Raising a lower bound with T1 and T2 operators, a few at a time: 6 electrons in 5 orbitals of hydrazoic acid with its N1–H bond stretched to 1.60 Å

Hydrazoic acid (HN₃, SMILES N=[N+]=[N-], with its heavy atoms numbered from the left), with its N1–H bond stretched from 1.00 to 1.60 Å. It lies in the xy plane. Bond lengths in Å: N1–N2 1.19; N2–N3 1.12. We keep 6 electrons in 5 localized RHF/cc-pVDZ orbitals, and freeze the other 16. Filled in the mean field: 1 = π(N2–N3), 2 = σ(N1–H), 3 = πz(N1–N2). Empty: 4 = π*(N2–N3), 5 = σ*(N1–H).

Let a_p and b_p remove an up and a down electron from orbital p, and E_pq = a_p†a_q + b_p†b_q. Then H = Σ h_pq E_pq + ½ Σ (pq|rs) (E_pq E_rs − δ_qr E_ps) is defined by these rounded integrals, with h_pq = h_qp and (pq|rs) = (qp|rs) = (rs|pq). Any others are set to zero. That can drop small repulsion integrals, apart from their mean field, which we add to h. With that and the rounding, this H is only a model of the active space. Energies are in millihartree.
h11 = −2495, h22 = −2402, h33 = −2630, h44 = −1956, h55 = −1995, h12 = 208, h14 = −276, h15 = 34, h24 = −45, h25 = −409, h45 = −75
(11|11) = 573, (11|22) = 277, (11|33) = 365, (11|44) = 545, (11|55) = 249, (22|22) = 509, (22|33) = 425, (22|44) = 287, (22|55) = 512, (33|33) = 570, (33|44) = 366, (33|55) = 409, (44|44) = 563, (44|55) = 260, (55|55) = 561
(12|12) = 19, (13|13) = 6, (14|14) = 151, (15|15) = 14, (23|23) = 18, (24|24) = 39, (25|25) = 167, (34|34) = 7, (35|35) = 15, (45|45) = 20
(11|14) = 47, (11|15) = 44, (11|24) = −63, (11|25) = 63, (11|45) = 12, (22|12) = −30, (22|14) = 40, (22|15) = −34, (22|24) = 66, (22|25) = 35, (22|45) = 27, (33|12) = −47, (33|14) = 69, (33|15) = −19, (33|24) = 33, (33|25) = 137, (33|45) = 53, (44|12) = 9, (44|14) = −4, (44|15) = 40, (44|24) = −64, (44|25) = 68, (44|45) = 7, (55|12) = −25, (55|14) = 40, (55|15) = −42, (55|24) = 75, (55|25) = −7, (55|45) = 20
(12|14) = −40, (12|15) = 9, (12|24) = −13, (12|25) = −26, (12|45) = −15, (13|23) = −4, (13|34) = 2, (13|35) = −3, (14|15) = −6, (14|24) = 19, (14|25) = 7, (14|45) = 28, (15|24) = −20, (15|45) = −5, (23|34) = 2, (23|35) = 15, (24|25) = 4, (24|45) = 12, (25|45) = 46, (34|35) = 2

E₀ is the lowest energy of this finite-basis H for N↑ = 3 up and N↓ = 3 down electrons. Write u_p = a_p†a_p and d_p = b_p†b_p for the occupations. ⟨H⟩ is linear in the moments, the expectation values of normal-ordered products, which make up the reduced density matrices (RDMs). As H is real, we can take the state to be real, so that a product and its adjoint have the same moment. We also average every state over exchanging up and down, so that ⟨d1⟩ = ⟨u1⟩ and so on. Minimizing ⟨H⟩ over all values of the moments that meet a chosen set of necessary conditions is a semidefinite program, and gives a lower bound (the variational 2-RDM method, or bootstrap).

The N-representability conditions that we impose are:
- Sum rules: ⟨(N↑ − 3)X⟩ = ⟨(N↓ − 3)X⟩ = 0, where X is 1, a_p†a_q or b_p†b_q.
- The square O†O has ⟨O†O⟩ ≥ 0 for every real combination O of the operators in a chosen basis, so that their moment matrix ⟨A†B⟩ is positive semidefinite. It has a block for each way of changing N↑ and N↓, up to exchanging them: a†a (with b†b and 1), a†b, aa, ba, a†a†, a†b†, a and a†. Complete blocks give the P (pair), Q (hole pair) and G (particle–hole) conditions.

For a cubic operator O, the three-body terms cancel in the anticommutator {O†, O} = O†O + OO†, which we take as its square. So ⟨{O†, O}⟩ ≥ 0 is one more condition on the same moments (Erdahl). Cubic operators in the basis get blocks of their own, with entries ⟨{A†, B}⟩. The blocks are a†aa (with b†ba) and b†aa, which if complete give the T2 condition, and aaa and baa, which give T1. As in the T2′ condition, block a†aa can also take linear operators L′ and L″, through ⟨(O + L′)†(O + L′) + (O + L″)(O + L″)†⟩ ≥ 0.

This H is small enough to diagonalize, so we do that first. To make a trial state, we take the main kets of the exact lowest state, and optimize and round their amplitudes. This trial state, which we don't normalize, gives an upper bound. In its kets, pq creates the singlet pair a_p†b_q† + a_q†b_p†, and pp creates a_p†b_p†.
ψ = 500|11 22 33⟩ − 119|11 33 55⟩ − 75|22 33 44⟩ + 24|15 24 33⟩ + 17|12 33 44⟩ + 17|33 44 55⟩ + 14|11 33 45⟩ − 13|11 25 33⟩ − 11|11 33 44⟩ + 10|12 33 55⟩ + 10|22 33 45⟩ + 9|14 25 33⟩ + 7|11 24 33⟩ − 6|11 22 55⟩ − 4|24 33 55⟩ − 3|14 22 33⟩ − 3|22 33 55⟩ − 2|11 22 44⟩ − 2|15 33 44⟩ + 2|25 33 44⟩
Its energy is U ≈ −9288.358, and its correlation energy, counted from its first ket, is 68. The orbitals hold 1.95, 1.88, 2.00, 0.06 and 0.12 electrons, each rounded separately. By the gap we mean U minus the lower bound, and by a gain or loss a rise or fall of the lower bound. We also use E₀ to judge our progress and decide when to stop.

We start with every linear and quadratic operator in the basis. The bound is then −9291.37.

At each step we look for single operators or small groups that would rule out the current minimizer, and shortlist them, mainly by cheap estimates that use ψ. We try each candidate by solving again, and keep the one that raises the bound most per operator. Those that we show or work through are picked afterwards: the winner, and a sample that favours large gains and violations. Choices are made before rounding, and ties or very near ties are broken arbitrarily. Gains, losses and computed bounds follow from the rounded gaps, so a very small gain or loss shows as zero. Moments, matrix entries, weights and other diagnostics are each rounded from unrounded values, so they can disagree in the last digits, or show as zero when small. Numbers are computed in floating point unless they are called proved. Proved bounds are rounded outwards, and the windows between them come from the printed numbers, as do percentages. By the minimizer we mean the optimal moments, taken near their analytic centre if they aren't unique.

If a square averages to −v at the minimizer, forcing it up to zero should raise the bound by about kv²/2, where k is its stiffness. A new operator often gains more than that, since it allows other squares too. One extra solve gives the stiffness of every square: 1/k = gᵀ(∇²Φ)⁻¹g, where g is the gradient of that average with respect to the independent moments, and Φ = −μ Σ log det is the interior-point solver's barrier, summed over the blocks and scalar inequalities, at the central path's point with μ = gap/200.

Step 1. The gap is 3.01. We try 12 candidates, and show 6.
(a) The minimizer has ⟨u2d4⟩ = 0.020 (0.025 in ψ) and ⟨a2†b4†b2a4⟩ = 0.0010 (0.0029 in ψ; coefficient 78 in ⟨H⟩, counting every term with this moment). For A = b4a2a1, B = b2a4a1 and C = b1a5a1,
⟨{A†, A}⟩ = 1 − ⟨u1⟩ − ⟨u2⟩ − ⟨u4⟩ + ⟨u1u2⟩ + ⟨u1d4⟩ + ⟨u2d4⟩ = 0.001
⟨{A†, B}⟩ = ⟨a2†b4†b2a4⟩ = 0.0010, ⟨{B†, B}⟩ = 1 − ⟨u1⟩ − ⟨u2⟩ − ⟨u4⟩ + ⟨u1u4⟩ + ⟨u1d2⟩ + ⟨u2d4⟩ = 0.003
⟨{A†, C}⟩ = ⟨a1†b5†b2a4⟩ = 0.014, ⟨{B†, C}⟩ = ⟨a1†b5†b4a2⟩ = 0.019, ⟨{C†, C}⟩ = 1 − 2⟨u1⟩ − ⟨u5⟩ + ⟨u1u5⟩ + ⟨u1d1⟩ + ⟨u1d5⟩ = 0.066
So O = A + B − 0.5C has ⟨{O†, O}⟩ = −0.011, against 0.0031 in ψ.
Adding b4a2a1, b2a4a1 and b1a5a1 would give the enlarged matrix the lowest eigenvalue −0.0045, whose eigenvector's square has stiffness 79000, which suggests a gain of 0.80. They gain 0.71, though none of them helps alone.
(b) The minimizer has ⟨u4d4⟩ = 0.028 (0.024 in ψ). For A = b4†a4a1 and B = b5†a4a2,
⟨{A†, A}⟩ = ⟨u4⟩ + ⟨u1u4⟩ − ⟨u1d4⟩ − ⟨u4d4⟩ = 0.0028
⟨{A†, B}⟩ = −⟨a1†b5†b4a2⟩ = −0.0189, ⟨{B†, B}⟩ = ⟨u5⟩ + ⟨u2u4⟩ − ⟨u2d5⟩ − ⟨u4d5⟩ = 0.065
So O = A + 0.3B has ⟨{O†, O}⟩ = −0.0027, against 0.0012 in ψ.
Adding b4†a4a1 and b5†a4a2 would give eigenvalue −0.0025 and stiffness 160000, so we expect 0.50. They gain 0.57, though neither helps alone.
Gains from other candidates: b2†a2a1, b4†a4a1 and b5†a4a2 → 0.79; b2†a5a4, b4†a4a1 and b5†a4a2 → 0.85; b4†a4a1, b4†a5a2 and b5†a4a2 → 0.63; b5a5a1, b4a5a2 and b2a5a4 → 0.63.
We keep b4†a4a1 and b5†a4a2.

The dual solution is a certificate: it writes ⟨H⟩ as the bound plus nonnegative terms, such as weighted squares. A term's slack is its value in ψ, so the slacks add up to the gap and show where the bound, or ψ, falls short. In a tight certificate, an operator's square can therefore have a large weight only if the operator nearly annihilates ψ. A certificate's split into squares isn't unique, so squares that we quote in different places can come from different splits.

Step 2. The gap is 2.439. We try 29 candidates, and show 8.
Slack in each block or other part of the certificate, leaving out any that rounds to zero: a†a 0.98, a†b 0.16, ba 0.42, a†a† 0.10, a†b† 0.44, b†aa 0.34.
Terms with most slack, taking at most one from each block: the square of u4 + d4 + 0.99 u1 − 1.12 + … with weight 110 has 0.5; the square of b4†a4a1 + 0.27 b5†a4a2 with weight 328 has 0.34.
(a) The minimizer has ⟨u4d5⟩ = 0.010 (0.005 in ψ) and ⟨a4†b4†b5a5⟩ = 0.013 (0.007 in ψ; coefficient 40 in ⟨H⟩). For A = b4†a5a2 and B = b5†a4a2,
⟨{A†, A}⟩ = ⟨u4⟩ + ⟨u2u5⟩ − ⟨u2d4⟩ − ⟨u4d5⟩ = 0.0019
⟨{A†, B}⟩ = −⟨a4†b4†b5a5⟩ = −0.0133, ⟨{B†, B}⟩ = ⟨u5⟩ + ⟨u2u4⟩ − ⟨u2d5⟩ − ⟨u4d5⟩ = 0.067
So O = A + 0.2B has ⟨{O†, O}⟩ = −0.00074, against 0.0022 in ψ.
Adding b4†a5a2 would give eigenvalue −0.0011 and stiffness 61000, so we expect 0.037. It gains 0.055.
(b) The minimizer has ⟨u4d4⟩ = 0.0261 (0.0242 in ψ) and ⟨u4d5⟩ = 0.010 (0.005 in ψ). For A = b4†a4a1, B = b5†a4a2 and C = b2†a5a4,
⟨{A†, A}⟩ = ⟨u4⟩ + ⟨u1u4⟩ − ⟨u1d4⟩ − ⟨u4d4⟩ = 0.0047
⟨{A†, B}⟩ = −⟨a1†b5†b4a2⟩ = −0.0177, ⟨{B†, B}⟩ = ⟨u5⟩ + ⟨u2u4⟩ − ⟨u2d5⟩ − ⟨u4d5⟩ = 0.0665
⟨{A†, C}⟩ = ⟨a1†b2†b4a5⟩ = 0.044, ⟨{B†, C}⟩ = ⟨a2†b2†b5a5⟩ = −0.225, ⟨{C†, C}⟩ = ⟨u2⟩ − ⟨u2d4⟩ − ⟨u2d5⟩ + ⟨u4u5⟩ = 0.92
So O = A + 0.5B + 0.08C has ⟨{O†, O}⟩ = −0.0014, against 0.0011 in ψ.
Adding b2†a5a4 would give eigenvalue −0.0012 and stiffness 470000, so we expect 0.34. It gains 0.275.
(c) The minimizer has ⟨u3d4⟩ = 0.0298 (0.0288 in ψ). For A = b3†a4a3,
⟨{A†, A}⟩ = ⟨u3⟩ + ⟨u3u4⟩ − ⟨u3d3⟩ − ⟨u3d4⟩ = −0.00023
So O = A has ⟨{O†, O}⟩ = −0.00023, against 0 in ψ.
Adding b3†a4a3 would give eigenvalue −0.00023 and stiffness 57000, so we expect 0.002. It gains 0.004.
Gains from other candidates: b1†a2a1 → 0.036; b1†a4a2 → 0.063; b2†a2a1 → 0.216; b4†a5a4 → 0.069; b5†a4a1 → 0.052.
We keep b2†a5a4, which takes two electrons from π*(N2–N3) and σ*(N1–H) and puts one into σ(N1–H). To see why b5†a4a2 and b2†a5a4 go together, note that (b5†a4a2)†|11 33 55⟩ = (b2†a5a4)†|11 22 33⟩. These kets have amplitudes −119 and 500 in ψ, so they cancel in the adjoint of b5†a4a2 + 0.24 b2†a5a4. Its square averages to 0.020 in ψ, against 0.074 for b5†a4a2 alone. The new certificate has b2†a5a4 in the square of b4†a4a1 + 0.42 b5†a4a2 + 0.06 b2†a5a4, with weight 283.

Step 3. The gap is 2.164. We try 28 candidates, and show 9.
(a) The minimizer has ⟨u1d5⟩ = 0.0537 (0.0565 in ψ) and ⟨u4⟩ = 0.0310 (0.0288 in ψ). For A = b1a5a4 and B = b4a4a2,
⟨{A†, A}⟩ = 1 − ⟨u1⟩ − ⟨u4⟩ − ⟨u5⟩ + ⟨u1d4⟩ + ⟨u1d5⟩ + ⟨u4u5⟩ = 0.0022
⟨{A†, B}⟩ = −⟨a1†b5†b2a4⟩ = −0.0145, ⟨{B†, B}⟩ = 1 − ⟨u2⟩ − 2⟨u4⟩ + ⟨u2u4⟩ + ⟨u2d4⟩ + ⟨u4d4⟩ = 0.070
So O = A + 0.2B has ⟨{O†, O}⟩ = −0.00080, against 0.00036 in ψ.
Adding b4a4a2 and b1a5a4 would give eigenvalue −0.00076 and stiffness 66000, so we expect 0.019. They gain 0.046, though neither helps alone.
(b) The minimizer has ⟨u4d4⟩ = 0.0266 (0.0242 in ψ) and ⟨u4d5⟩ = 0.0081 (0.0046 in ψ). For A = b4†a4a1, B = b4†a5a4 and C = b5†a4a2,
⟨{A†, A}⟩ = ⟨u4⟩ + ⟨u1u4⟩ − ⟨u1d4⟩ − ⟨u4d4⟩ = 0.0048
⟨{A†, B}⟩ = −⟨u4a1†a5⟩ + ⟨d4a1†a5⟩ = −0.0011, ⟨{B†, B}⟩ = ⟨u4⟩ + ⟨u4u5⟩ − ⟨u4d4⟩ − ⟨u4d5⟩ = 0.0023
⟨{A†, C}⟩ = −⟨a1†b5†b4a2⟩ = −0.0171, ⟨{B†, C}⟩ = ⟨a2†b4†b5a5⟩ = −0.0040, ⟨{C†, C}⟩ = ⟨u5⟩ + ⟨u2u4⟩ − ⟨u2d5⟩ − ⟨u4d5⟩ = 0.069
So O = A + 0.7B + 0.3C has ⟨{O†, O}⟩ = −0.0013, against 0.00082 in ψ.
Adding b4†a5a4 would give eigenvalue −0.0012 and stiffness 57000, so we expect 0.041. It gains 0.078.
(c) The minimizer has ⟨a1†b5†b2a4⟩ = 0.015 (0.011 in ψ; coefficient 28 in ⟨H⟩). For A = b2†a2a1, B = b4†a4a1 and C = b5†a4a2,
⟨{A†, A}⟩ = ⟨u2⟩ + ⟨u1u2⟩ − ⟨u1d2⟩ − ⟨u2d2⟩ = 0.0024
⟨{A†, B}⟩ = −⟨a2†b4†b2a4⟩ = −0.0023, ⟨{B†, B}⟩ = ⟨u4⟩ + ⟨u1u4⟩ − ⟨u1d4⟩ − ⟨u4d4⟩ = 0.0048
⟨{A†, C}⟩ = ⟨a1†b5†b2a4⟩ = 0.0145, ⟨{B†, C}⟩ = −⟨a1†b5†b4a2⟩ = −0.0171, ⟨{C†, C}⟩ = ⟨u5⟩ + ⟨u2u4⟩ − ⟨u2d5⟩ − ⟨u4d5⟩ = 0.069
So O = A − 0.6B − 0.4C has ⟨{O†, O}⟩ = −0.0019, against 0.0024 in ψ.
Adding b2†a2a1 would give eigenvalue −0.0019 and stiffness 55000, so we expect 0.10. It gains 0.220.
Gains from other candidates: b3†b2a3 → 0.000; b1†a5a1 → 0.005; b1†a4a2 → 0.053; b3†a4a3 → 0.003; b4†a4a2 → 0.003; b5†a5a2 → 0.014.
We keep b2†a2a1, which takes two electrons from π(N2–N3) and σ(N1–H) and puts one into σ(N1–H).

Step 4. The gap is 1.944. We try 27 candidates, and show 10.
(a) The minimizer has ⟨u4d4⟩ = 0.0262 (0.0242 in ψ) and ⟨u4d5⟩ = 0.0068 (0.0046 in ψ). For A = b4†a4a1, B = b4†a5a4 and C = b5†a4a2,
⟨{A†, A}⟩ = ⟨u4⟩ + ⟨u1u4⟩ − ⟨u1d4⟩ − ⟨u4d4⟩ = 0.0053
⟨{A†, B}⟩ = −⟨u4a1†a5⟩ + ⟨d4a1†a5⟩ = −0.00074, ⟨{B†, B}⟩ = ⟨u4⟩ + ⟨u4u5⟩ − ⟨u4d4⟩ − ⟨u4d5⟩ = 0.0028
⟨{A†, C}⟩ = −⟨a1†b5†b4a2⟩ = −0.0181, ⟨{B†, C}⟩ = ⟨a2†b4†b5a5⟩ = −0.0055, ⟨{C†, C}⟩ = ⟨u5⟩ + ⟨u2u4⟩ − ⟨u2d5⟩ − ⟨u4d5⟩ = 0.072
So O = A + 0.7B + 0.3C has ⟨{O†, O}⟩ = −0.0011, against 0.00082 in ψ.
Adding b4†a5a4 would give eigenvalue −0.0012 and stiffness 70000, so we expect 0.050. It gains 0.114.
(b) The minimizer has ⟨u4⟩ = 0.0309 (0.0288 in ψ) and ⟨u1d5⟩ = 0.0550 (0.0565 in ψ). For A = b1a5a4, B = b5a4a1 and C = b4a4a2,
⟨{A†, A}⟩ = 1 − ⟨u1⟩ − ⟨u4⟩ − ⟨u5⟩ + ⟨u1d4⟩ + ⟨u1d5⟩ + ⟨u4u5⟩ = 0.0018
⟨{A†, B}⟩ = −⟨a1†b5†b1a5⟩ = −0.0020, ⟨{B†, B}⟩ = 1 − ⟨u1⟩ − ⟨u4⟩ − ⟨u5⟩ + ⟨u1u4⟩ + ⟨u1d5⟩ + ⟨u4d5⟩ = 0.0043
⟨{A†, C}⟩ = −⟨a1†b5†b2a4⟩ = −0.0132, ⟨{B†, C}⟩ = ⟨a1†b5†b4a2⟩ = 0.0181, ⟨{C†, C}⟩ = 1 − ⟨u2⟩ − 2⟨u4⟩ + ⟨u2u4⟩ + ⟨u2d4⟩ + ⟨u4d4⟩ = 0.073
So O = A − 0.8B + 0.4C has ⟨{O†, O}⟩ = −0.0027, against 0.00092 in ψ.
Adding b5a4a1, b4a4a2 and b1a5a4 would give eigenvalue −0.0016 and stiffness 51000, so we expect 0.065. They gain 0.101, though none of them helps alone.
Gains from other candidates: b1†a2a1, b4†a5a1 and b5†a5a2 → 0.237; b1†a4a2 → 0.109; b2†a4a2 → 0.015; b4†a2a1 → 0.085; b4†a5a2 → 0.045; b5†a2a1 → 0.021; b5†a5a2 → 0.011; b5†a5a4 → 0.022.
We keep b4†a5a4, which takes two electrons from π*(N2–N3) and σ*(N1–H) and puts one into π*(N2–N3). The new certificate has b4†a5a4 in the square of b4†a4a1 + 0.56 b5†a4a2 − 0.51 b2†a2a1 + 0.21 b4†a5a4 + …, with weight 211, and its cross terms with b4†a5a4 supply 50 of the coefficient 184 of ⟨a2†b4†b5a5⟩ in ⟨H⟩.

Step 5. The gap is 1.830. We try 27 candidates, and show 7.
(a) The minimizer has ⟨a1†b4†b5a4⟩ = −0.0013 (0.0003 in ψ; coefficient 112 in ⟨H⟩) and ⟨u4d4⟩ = 0.0261 (0.0242 in ψ). For A = b4†a4a1, B = b1†a5a1, C = b5†a4a2 and D = b1†a4a2,
⟨{A†, A}⟩ = ⟨u4⟩ + ⟨u1u4⟩ − ⟨u1d4⟩ − ⟨u4d4⟩ = 0.0056
⟨{A†, B}⟩ = −⟨a1†b4†b5a4⟩ = 0.00131, ⟨{B†, B}⟩ = ⟨u1⟩ + ⟨u1u5⟩ − ⟨u1d1⟩ − ⟨u1d5⟩ = 0.0014
⟨{A†, C}⟩ = −⟨a1†b5†b4a2⟩ = −0.0187, ⟨{B†, C}⟩ = 0, ⟨{C†, C}⟩ = ⟨u5⟩ + ⟨u2u4⟩ − ⟨u2d5⟩ − ⟨u4d5⟩ = 0.072
⟨{A†, D}⟩ = −⟨a1†b1†b4a2⟩ = −0.0049, ⟨{B†, D}⟩ = ⟨a1†a5†a4a2⟩ = 0.0061, ⟨{C†, D}⟩ = ⟨a1†a5⟩ − ⟨d2a1†a5⟩ − ⟨d4a1†a5⟩ = 0.000, ⟨{D†, D}⟩ = ⟨u1⟩ − ⟨u1d2⟩ − ⟨u1d4⟩ + ⟨u2u4⟩ = 0.07
So O = A − 0.9B + 0.3C + 0.1D has ⟨{O†, O}⟩ = −0.0017, against 0.0019 in ψ.
Adding b1†a5a1 and b1†a4a2 would give eigenvalue −0.0021 and stiffness 83000, so we expect 0.18. They gain 0.196, and separately they gain 0.094 and 0.046.
(b) The minimizer has ⟨a1†b4†b5a4⟩ = −0.0013 (0.0003 in ψ; coefficient 112 in ⟨H⟩) and ⟨u4d4⟩ = 0.0261 (0.0242 in ψ). For A = b4†a4a1, B = b1†a5a1 and C = b5†a4a2,
⟨{A†, A}⟩ = ⟨u4⟩ + ⟨u1u4⟩ − ⟨u1d4⟩ − ⟨u4d4⟩ = 0.00558
⟨{A†, B}⟩ = −⟨a1†b4†b5a4⟩ = 0.00131, ⟨{B†, B}⟩ = ⟨u1⟩ + ⟨u1u5⟩ − ⟨u1d1⟩ − ⟨u1d5⟩ = 0.00143
⟨{A†, C}⟩ = −⟨a1†b5†b4a2⟩ = −0.0187, ⟨{B†, C}⟩ = 0, ⟨{C†, C}⟩ = ⟨u5⟩ + ⟨u2u4⟩ − ⟨u2d5⟩ − ⟨u4d5⟩ = 0.0722
So O = A − 0.8B + 0.26C has ⟨{O†, O}⟩ = −0.00044, against 0.0027 in ψ.
Adding b1†a5a1 would give eigenvalue −0.0011 and stiffness 96000, so we expect 0.058. It gains 0.094.
Gains from other candidates: b1†a5a1, b1†a4a2 and b5†a2a1 → 0.263; b1†a5a2 → 0.014; b2†a5a1 → 0.032; b2†a5a2, b4†a5a2 and b5†a5a4 → 0.192; b5†a2a1 → 0.024.
We keep b1†a5a1 and b1†a4a2. The new certificate has b1†a4a2 in the square of b4†a4a1 − 0.55 b2†a2a1 − 0.51 b1†a5a1 + 0.2 b1†a4a2 + …, with weight 72, and its cross terms with b1†a4a2 supply −45 of the coefficient −160 of ⟨a1†b1†b4a2⟩ in ⟨H⟩.

Step 6. The gap is 1.634. We try 25 candidates, and show 4.
Slack by part: a†a 0.47, a†b 0.21, ba 0.31, a†a† 0.11, a†b† 0.37, b†aa 0.16.
The off-diagonal moments that lower the minimizer's energy most, relative to ψ, are ⟨d1a1†a5⟩ = −0.007 (0.002 in ψ; coefficient 176 in ⟨H⟩), ⟨d3a2†a5⟩ = −0.0206 (−0.0181 in ψ; coefficient 548 in ⟨H⟩), ⟨u3a2†a5⟩ = −0.0205 (−0.0181 in ψ; coefficient 488 in ⟨H⟩) and ⟨a2†b2†b4a4⟩ = −0.033 (−0.020 in ψ; coefficient 78 in ⟨H⟩).
Gains from some candidates: b2†a4a1 → 0.055; b2†a5a2, b5†a2a1 and b5†a5a4 → 0.216; b4†a5a1 and b5†a5a2 → 0.100; b1a4a2 and b2a5a2 → 0.011.
A larger group can help where its members can't. So when progress is slow, we may also add many of a block's operators at once, and repeatedly drop those that the certificate needs least. Of the groups along the way that are small enough for one step (never over 14) and keep over 15% of the gain that the pruning starts with, we take the one that gains most per operator. Blocks that are hardly violated or lack fewer than four operators are left out. A dash means that the operators added gain too little to be worth pruning, or that pruning left no such group. In block a†aa the pruning starts from only 64 of the missing operators.
block | lowest eigenvalue if complete | missing operators | gain from all | group left by pruning | its gain | per operator
a†aa | −0.0052 | 185 | 1.563 | – | – | –
b†aa | −0.0024 | 43 | 1.436 | b1†a2a1, b1†a4a1, b1†a5a2, b2†a4a1, b2†a4a2, b2†a5a2, b4†a2a1, b4†a5a1, b4†a5a2, b5†a2a1, b5†a4a1, b5†a5a2, b5†a5a4 | 1.346 | 0.104
baa | −0.0022 | 50 | 1.395 | b1a2a1, b2a2a1, b1a4a1, b2a4a1, b4a4a1, b5a4a1, b1a5a1, b5a5a1, b3a3a2, b2a4a2, b4a4a2, b2a5a2, b5a5a2, b5a5a4 | 0.478 | 0.034
We keep b1†a2a1, b1†a4a1, b1†a5a2, b2†a4a1, b2†a4a2, b2†a5a2, b4†a2a1, b4†a5a1, b4†a5a2, b5†a2a1, b5†a4a1, b5†a5a2 and b5†a5a4.

Step 7. The gap is 0.288. We try 9 candidates, and show 6.
add | lowest eigenvector of the enlarged matrix | eigenvalue −v | eigenvector's square in ψ | k | kv²/2 | gain
b1†a5a4 | 0.7 b4†a5a2 − 0.4 b5†a5a2 + 0.3 b4†a5a4 − 0.05 b1†a5a4 + … | −0.00037 | 0.000092 | 500000 | 0.034 | 0.046
b1†a5a4, b4†a4a2 | 0.6 b5†a5a2 − 0.5 b4†a4a2 − 0.4 b4†a5a2 − 0.3 b4†a5a4 + … | −0.00062 | 0.000052 | 160000 | 0.031 | 0.065
b2†a5a1 | 0.5 b2†a4a1 − 0.5 b5†a5a4 + 0.3 b4†a4a1 − 0.3 b2†a5a1 + … | −0.00016 | 0.000028 | 1100000 | 0.014 | 0.030
b3†a4a3 | 0.6 b3†a4a3 − 0.6 b1†a4a1 − 0.3 b2†a4a1 − 0.2 b2†a4a2 + … | −0.00014 | 0.000009 | 140000 | 0.001 | 0.004
b4†a4a2 | 0.6 b4†a4a2 − 0.5 b5†a5a2 + 0.3 b4†a5a4 − 0.2 b1†a5a2 + … | −0.00032 | 0.000056 | 170000 | 0.009 | 0.030
b5†a5a1 | 0.6 b5†a5a1 + 0.4 b4†a5a2 − 0.4 b4†a4a1 − 0.2 b5†a4a1 + … | −0.00029 | 0.000057 | 260000 | 0.011 | 0.023
We keep b1†a5a4, which takes two electrons from π*(N2–N3) and σ*(N1–H) and puts one into π(N2–N3). Note that (b4†a5a2)†|12 33 44⟩ = (b1†a5a4)†|11 22 33⟩. These kets have amplitudes 17 and 500 in ψ, so they cancel in the adjoint of b4†a5a2 − 0.034 b1†a5a4. Its square averages to 0.0010 in ψ, against 0.0020 for b4†a5a2 alone.

Step 8. The gap is 0.242. We try 8 candidates, and show 5.
Slack by part: a†a 0.043, a†b 0.034, ba 0.038, a†b† 0.077, b†aa 0.050.
Terms with most slack: the square of a2†b2† + a3†b3† − 0.4 a1†b4† − 0.4 a4†b1† + … with weight 124 has 0.039; the square of b4a4 + 0.95 b5a5 + 0.36 b5a4 + 0.36 b4a5 + … with weight 126 has 0.032; the square of a2†a5 + b2†b5 − 0.72 u1 + 2.21 + … with weight 67 has 0.031.
add | eigenvector | −v | in ψ | k | kv²/2 | gain
b2†a5a1 | 0.5 b2†a4a1 − 0.4 b2†a4a2 + 0.3 b1†a2a1 − 0.2 b2†a5a1 + … | −0.000073 | 0.000026 | 2100000 | 0.006 | 0.014
b3†a3a2 | 0.5 b3†a3a2 + 0.5 b1†a2a1 + 0.5 b4†a5a2 − 0.3 b5†a5a2 + … | −0.00010 | 0.000031 | 260000 | 0.001 | 0.004
b3†a5a3 | 0.6 b3†a5a3 − 0.5 b4†a5a4 − 0.5 b1†a5a1 + 0.3 b5†a5a4 + … | −0.00014 | 0.000005 | 170000 | 0.002 | 0.004
b4†a4a2 | 0.7 b4†a4a2 − 0.7 b5†a5a2 − 0.1 b4†a5a1 − 0.1 b5†a4a2 + … | −0.00049 | 0.000023 | 120000 | 0.014 | 0.019
b5†a5a1 | 0.7 b5†a5a1 − 0.6 b4†a4a1 − 0.2 b5†a4a2 − 0.2 b5†a5a4 + … | −0.00036 | 0.000010 | 150000 | 0.010 | 0.014
We keep b4†a4a2, which takes two electrons from σ(N1–H) and π*(N2–N3) and puts one into π*(N2–N3). The new certificate has b4†a4a2 in the square of b2†a4a1 + 0.99 b1†a5a1 + 0.93 b4†a4a2 + 0.4 b4†a5a2 + …, with weight 96, and its cross terms with b4†a4a2 supply 71 of the coefficient 92 of ⟨u2a4†a5⟩ in ⟨H⟩.

With 22 operators added, the bound is −9288.581 and the gap is 0.223. We stop here, because little is left to gain in this way.

To judge what completing one block would gain, we can add up kv²/2 over the negative eigenvectors that it would have at the last minimizer:
block | lowest eigenvalue | Σ kv²/2 | gain
a†aa | −0.0010 | 0.22 | 0.152
b†aa | −0.00010 | 0.006 | 0.025
aaa | 0 | 0 | 0.000
baa | −0.00016 | 0.049 | 0.069
Completing every cubic block would leave a gap of 0.070.

To see which of the first 7 choices still matter, we take each out of the final basis in turn:
operators | gain when added | loss if removed now
b4†a4a1, b5†a4a2 | 0.57 | 0.173
b2†a5a4 | 0.275 | 0.039
b2†a2a1 | 0.220 | 0.015
b4†a5a4 | 0.114 | 0.039
b1†a5a1, b1†a4a2 | 0.196 | 0.177
b1†a2a1, b1†a4a1, b1†a5a2, b2†a4a1, b2†a4a2, b2†a5a2, b4†a2a1, b4†a5a1, b4†a5a2, b5†a2a1, b5†a4a1, b5†a5a2, b5†a5a4 | 1.346 | 1.404
b1†a5a4 | 0.046 | 0.035

Call an orbital full if it holds over 1.5 electrons in ψ, empty if under 0.5, and otherwise half-full. This is what the bound loses when a whole class of operators is taken out of the basis, leaving aside the constant and any linear operators:
takes electrons from | puts them into | operators | loss
full, full | full | 2 | 0.151
empty, full | full | 7 | 0.729
empty, empty | full | 2 | 0.144
full, full | empty | 2 | 0.234
empty, full | empty | 7 | 0.872
empty, empty | empty | 2 | 0.166

The sum-of-squares certificate for the conditions that we chose, rounded to rational numbers and verified in exact arithmetic, proves E₀ ≥ −9288.581. These are some of its main squares:
weight | operator | slack
341 | a2†b2† − 0.24 a1†b2† − 0.24 a2†b1† + 0.23 a5†b5† + … | 0.018
340 | b5†a4a1 + 0.41 b4†a5a2 − 0.36 b2†a5a2 + 0.31 b4†a5a4 + … | 0.014
317 | b2†a4a1 + 0.54 b1†a5a1 + 0.28 b4†a4a2 + 0.27 b1†a5a2 + … | 0.011
169 | b1†a2a1 + 0.39 b2†a4a2 − 0.34 b1†a5a1 + 0.28 b2†a5a2 + … | 0.009
151 | b2†a5a2 + 0.6 b1†a4a1 − 0.58 b1†a5a2 + 0.56 b5†a5a2 + … | 0.002
127 | b2†a4a2 + 0.65 b1†a5a1 + 0.56 b4†a4a2 − 0.52 b1†a5a2 + … | 0.001
Note that a2†b2†|11 33 55⟩ = a5†b5†|11 22 33⟩. These kets have amplitudes −119 and 500 in ψ, so they cancel in a2†b2† + 0.24 a5†b5†. Its square averages to 0.0021 in ψ, against 0.055 for a2†b2† alone.
Since b2†a4a1 takes an electron from the nearly empty π*(N2–N3), and its adjoint puts an electron into the nearly full π(N2–N3), both nearly annihilate ψ, and its square averages to only 0.0016 there.
Since b1†a5a2 puts an electron into the nearly full π(N2–N3), and its adjoint puts an electron into the nearly full σ(N1–H), both nearly annihilate ψ, and its square averages to only 0.0018 there.

With the trial state, we have proved −9288.581 ≤ E₀ ≤ −9288.358, a window of 0.223, or 0.33% of ψ's correlation energy. Our earlier diagonalization gave E₀ ≈ −9288.427, so the lower bound is off by 0.154 and the upper by 0.069.